The hyperfine ground state of an organic radical with 17 nuclei

A spin 1/2, S₁, has H = Σ A S₁·I (model values, MHz) with 3 × ¹³C (I = 1/2, A = 50), 6 × ²H (I = 1, A = 24), 4 × ¹⁴N (I = 1, A = 6), 2 × ¹⁴N (I = 1, A = −1) and 2 × ¹³C (I = 1/2, A = −20). Bound the lowest energy E₀.

Bounds are rounded outwards (lower ones down, upper ones up), term by term in the sums for δ. Errors come from the printed bounds.

E₀ is at least the sum of the minima of H's parts, and for spins a ≤ b a dot product lies between −a(b+1) and ab. Nucleus by nucleus, E₀ ≥ −3×50×(1/2)×(1/2 + 1) − 6×24×(1/2)×(1 + 1) − 4×6×(1/2)×(1 + 1) − 2×1×(1/2)×1 − 2×20×(1/2)×(1/2) = −291.5.

Call the groups' total spins S₂ to S₆. A star of bonds has no sign problem, so by Perron–Frobenius the ground state has each at its largest size, K = 3×1/2 = 3/2 for S₂, 6×1 = 6 for S₃, 4×1 = 4 for S₄, 2×1 = 2 for S₅ and 2×1/2 = 1 for S₆. Lieb–Mattis gives its total spin, S = |3/2 + 6 + 4 − 2 − 1 − 1/2| = 8. The collinear state gives E₀ ≤ −(1/2)×(50×3/2 + 24×6 + 6×4 + 1×2 + 20×1) = −132.5, and group by group E₀ ≥ −50×(1/2)×(3/2 + 1) − 24×(1/2)×(6 + 1) − 6×(1/2)×(4 + 1) − 1×(1/2)×2 − 20×(1/2)×1 = −172.5.

Slice the couplings into nested layers, each with one coupling to a sum of spins S(…):
  26 S₁·S₂ ≥ −26×(1/2)×(3/2 + 1) = −32.5
  18 S₁·S(2,3) ≥ −18×(1/2)×(15/2 + 1) = −76.5
  6 S₁·S(2,3,4) ≥ −6×(1/2)×(23/2 + 1) = −37.5
  −S₁·S₅ ≥ −1×(1/2)×2 = −1
  −20 S₁·S₆ ≥ −20×(1/2)×1 = −10
So E₀ ≥ −157.5.

The negative couplings give at least −11, and the positive ones can be treated better. For spin 1/2 and A > 0 the ground state has every group up and the central spin down, mixed with single flip-flops. Its energy is −ΣAK/2 − δ, where the secular equation reads δ = Σ A²K/(2ΣAK + 2δ − A). Here 2ΣAK = 486 and A²K = 50²×3/2 = 3750, 24²×6 = 3456, 6²×4 = 144. The right side falls with δ, so upper and lower bounds alternate, starting from half the largest A:
  δ ≤ 25 gives δ ≥ 3750/486 + 3456/512 + 144/530 ≥ 7.71 + 6.75 + 0.27 = 14.73
  δ ≥ 14.73 gives δ ≤ 3750/465.46 + 3456/491.46 + 144/509.46 ≤ 8.06 + 7.04 + 0.29 = 15.39
  δ ≤ 15.39 gives δ ≥ 3750/466.78 + 3456/492.78 + 144/510.78 ≥ 8.033 + 7.013 + 0.281 = 15.327
  δ ≥ 15.327 gives δ ≤ 3750/466.654 + 3456/492.654 + 144/510.654 ≤ 8.036 + 7.016 + 0.282 = 15.334
So E₀ ≥ −11 − (486/4 + 15.334) = −147.834.

From above, couple spins of sizes a and b to c (a ⊗ b → c), step by step. In a coupled state Sᵢ acts as gᵢS(X) (projection theorem), with g = 1 at first. Joining X to Y adds the energy G times the product S(X)·S(Y), where G = Σ A gᵢgⱼ over the bonds between them:
  Align S(1,6) to 3/2: g = 1/3 for spin 1/2 and 2/3 for spin 1, inner bonds −20×0.5 = −10.
  Align S(2,3) to 15/2: g = 1/5 for spin 3/2 and 4/5 for spin 6.
  S(1,6) with S(2,3), 3/2 ⊗ 15/2 → 6: product (42 − 3.75 − 63.75)/2 = −12.75, G = 50×(1/5)×(1/3) + 24×(1/3)×(4/5) = 146/15, energy −124.1; g scales by (3.75 − 12.75)/42 = −3/14 and 17/14.
  S(1,2,3,6) with S₄, 6 ⊗ 4 → 10: product (110 − 42 − 20)/2 = 24, G = 6×(−1/14) = −3/7, energy −72/7; g scales by (42 + 24)/110 = 3/5 and 2/5.
  S(1,2,3,4,6) with S₅, 10 ⊗ 2 → 8: product (72 − 110 − 6)/2 = −22, G = −1×(−3/70) = 3/70, energy −33/35.
So E₀ ≤ −10 − 124.1 − 72/7 − 33/35 = −10173/70, with S = 8.

Diagonalizing 366 states certifies −147.61 ≤ E₀ ≤ −147.60 MHz. Measured from the upper end, and relative to the 15.1 that it gains below the collinear state, the errors are 953% for nuclei, 165% for groups, 66% for layers, 1.5% for δ and 15% for the coupled state. At total Sᶻ = 8, ⟨Sᶻ⟩ ≈ −0.426 for S₁, 1.406 for S₂, 5.761 for S₃, 3.911 for S₄, −1.777 for S₅ and −0.876 for S₆, which add up to it apart from rounding.